Consistent marginals for the spin-2 Heisenberg J₂–J₃ chain

Each site n ∈ ℤ has a spin Sₙ of length 2 (ħ = 1), and

H = Σₙ [Sₙ·Sₙ₊₂ + 0.75 Sₙ·Sₙ₊₃].

Bound the ground-state energy per site, e, by requiring a cluster's density matrix to look translation invariant.

Gaps and percentages come from the printed, rounded numbers.

On S₁…S₄, sharing each term equally among its copies gives

K = (1/2) (S₁·S₃ + S₂·S₄) + (3/4) S₁·S₄,

whose translates add up to H. The lowest sectors of K begin at −8.7731 for total spin 0 (5 multiplets), −8.551 for 1 (12) and −8.059 for 2 (16). So e ≥ −8.774 (bounds are verified and rounded outwards). Averaged over translations, the true state has the same reduced density matrix (marginal) on S₁S₂S₃ and S₂S₃S₄, and minimizing ⟨K⟩ under that condition raises the bound to −7.399. To see what matters, each row below requires one more operator to have the same mean on all its copies in the cluster. Each was picked for its gain and simplicity, from up to 13 tried at that step.

operator | copies' means in the previous optimal density matrix | e ≥ | part of the full gain so far
Sₙ·Sₙ₊₁ | 3.97, −4.80, 3.97 | −7.401 | 99.9%

The multipliers of these conditions add terms that cancel between translates. Rounded, they give the certificate

K′ = 0.5 S₁·S₃ + 0.5 S₂·S₄ + 0.75 S₁·S₄ + 0.1 S₁·S₂ − 0.2 S₂·S₃ + 0.1 S₃·S₄.

The lowest sectors of K′ begin at −7.068 for total spin 0, −7.285 for 1 and −7.409 for 2. So e ≥ −7.409. The last row's −7.401 uses the multipliers before rounding, and the full −7.399 uses all the conditions, in separate certificates.

Matrix-product states of bond dimension χ give e ≤ −5.218 (χ = 2), −5.482 (χ = 4), −5.902 (χ = 8), −6.164 (χ = 16) and −6.269 (χ = 32). The best product state found has −5.668, so the correlation energy is about 0.601. The table's three lower bounds impose no condition, equal means for the terms of H, and equal marginals. The gap from the third to −6.269 is given relative to the correlation energy.

cluster | states | no condition | terms of H | marginals | gap | time
S₁…S₄ | 625 | −8.774 | −8.774 | −7.399 | 188% | 0.5 s
S₁…S₅ | 3125 | −7.400 | −7.400 | −7.399 | 188% | 0.5 s

Hence −7.399 ≤ e ≤ −6.269. The lower bound comes from the marginals on S₁…S₄, by a separate certificate that is not printed. On S₁…S₅, operators outside H close 0.1% of the gap left at −7.400.

uncertified mean | optimum on 4 spins | on 5 | trial state
Sₙ·Sₙ₊₂ | −4.228 | −4.228 | −3.640
Sₙ·Sₙ₊₃ | −4.228 | −4.228 | −3.507
Sₙ·Sₙ₊₁ | 1.228 | 1.228 | 1.261

The optimum has entropy 2.32 bits on S₁…S₄ but 4.44 on S₁S₂S₃, a drop that no translation-invariant state can have. On S₁…S₅ the drop is 2.3 bits.

With coefficient g on O = Sₙ·Sₙ₊₃, equal marginals within S₁…S₅ and freshly optimized trial states with χ ≤ 16 give:

g | e ≥ | e ≤ | product state | gap | ⟨O⟩ at the optimum | in the trial state
0.375 | −5.814 | −5.074 | −4.539 | 138% | −4.228 | −1.958
0.75 | −7.399 | −6.164 | −5.668 | 249% | −4.228 | −3.425
1.125 | −8.985 | −7.536 | −6.988 | 264% | −4.228 | −3.841
1.5 | −10.928 | −8.982 | −8.384 | 325% | −5.228 | −4.471
2.25 | −14.872 | −12.380 | −11.269 | 224% | −5.280 | −4.573